The one-dimensional soft-Coulomb model of Be

Four electrons on a continuous line repel by w(r) = 1/√(r² + 0.25), in atomic units. A nucleus of charge 4 attracts each with v(x) = −4/√(x² + 0.25). E is the lowest triplet.

Bounds, including those on v and orbital energies, are rounded outwards (lower ones down, upper ones up). Gaps come from the printed numbers.

Cutting the line at ±19 with Neumann conditions can only lower E, and v ≥ −0.211 outside. With one, two, three or four electrons out there, their repulsion dropped and the rest bounded as below, the energy is at least −11.580 − 0.211 = −11.791, −10.378 − 2 × 0.211 = −10.800, −5.934 − 3 × 0.211 = −6.567 or −4 × 0.211 = −0.844. So a lower bound for |x| < 19 holds on the whole line, up to −11.791.

At the nucleus, v(0) = −8. Inside the cuts, orbitals 1 to 7 have energies of at least −5.934, −3.089, −1.862, −1.222, −0.863, −0.638, −0.492. Dropping w gives E ≥ −2 × 5.934 − 3.089 − 1.862 = −16.819.

A preliminary trial state gives E ≤ −11.75. Bazley's inequality w ≥ P[P(w + c)⁻¹P]⁻¹P − c holds for any projection P and shift c > 0. If P keeps the orbital products with energy under the cutoff −11.75 + 6c, all others stay at or above −11.75, and a finite matrix gives the bound. Projected singly, the pairs in the orbitals (1,1,2,3), even or odd under exchange, would trade means for harmonic means:
pair | number | ⟨w⟩ | 1/⟨1/(w + 0.2)⟩ − 0.2
(1,1) even | 1 | 1.518 | 1.406
(1,2) odd | 1.5 | 1.123 − 0.183 ≈ 0.940 | 0.849
(1,2) even | 0.5 | 1.123 + 0.183 ≈ 1.306 | 1.138
(1,3) odd | 1.5 | 0.751 − 0.043 ≈ 0.708 | 0.626
(1,3) even | 0.5 | 0.751 + 0.043 ≈ 0.794 | 0.646
(2,3) odd | 1 | 0.821 − 0.229 ≈ 0.592 | 0.494
First order is about −16.819 + 1.518 + 1.5 × 0.940 + 0.5 × 1.306 + 1.5 × 0.708 + 0.5 × 0.794 + 0.592 ≈ −11.187. The cutoff −10.55 keeps 405 triplets and gives −11.886. The best trial state's main configurations in the first eight orbitals have these uncertified weights.
orbitals | energy | in that matrix's lowest state | in the best trial state
(1,1,2,3) | −2 × 5.934 − 3.089 − 1.862 = −16.819 | 0.4280 | 0.4428
(1,1,2,5) | −2 × 5.934 − 3.089 − 0.863 = −15.820 | 0.4030 | 0.3780
(1,1,3,4) | −2 × 5.934 − 1.862 − 1.222 = −14.952 | 0.1010 | 0.1142
(1,1,4,5) | −2 × 5.934 − 1.222 − 0.863 = −13.953 | 0.0352 | 0.0391
(1,1,2,7) | −2 × 5.934 − 3.089 − 0.492 = −15.449 | 0.0239 | 0.0141
(1,2,3,5) | −5.934 − 3.089 − 1.862 − 0.863 = −11.748 | 0.0049 | 0.0063
(1,1,4,7) | −2 × 5.934 − 1.222 − 0.492 = −13.582 | 0.0011 | 0.0006
all others | – | 0.0029 | 0.0049

Rayleigh–Ritz with walls at ±19 gives upper bounds, and gaps are relative to w's effect, 5.04.
c | cutoff | Neumann states | lower | upper | gap | time
0.2 | −10.55 | 405 | −11.89 | −11.77 | 2.4% | 0.45 s
0.5 | −8.75 | 1161 | −11.839 | −11.784 | 1.1% | 1.4 s
So −11.839 ≤ E ≤ −11.784. The trial state has ⟨Σw⟩ ≈ 4.25 and largest natural occupations 1.997, 0.992, 0.992, 0.009.

Heavier nuclei give:
nuclear charge | E
5 | [−16.606, −16.541]
6 | [−21.672, −21.619]
8 | [−32.492, −32.426]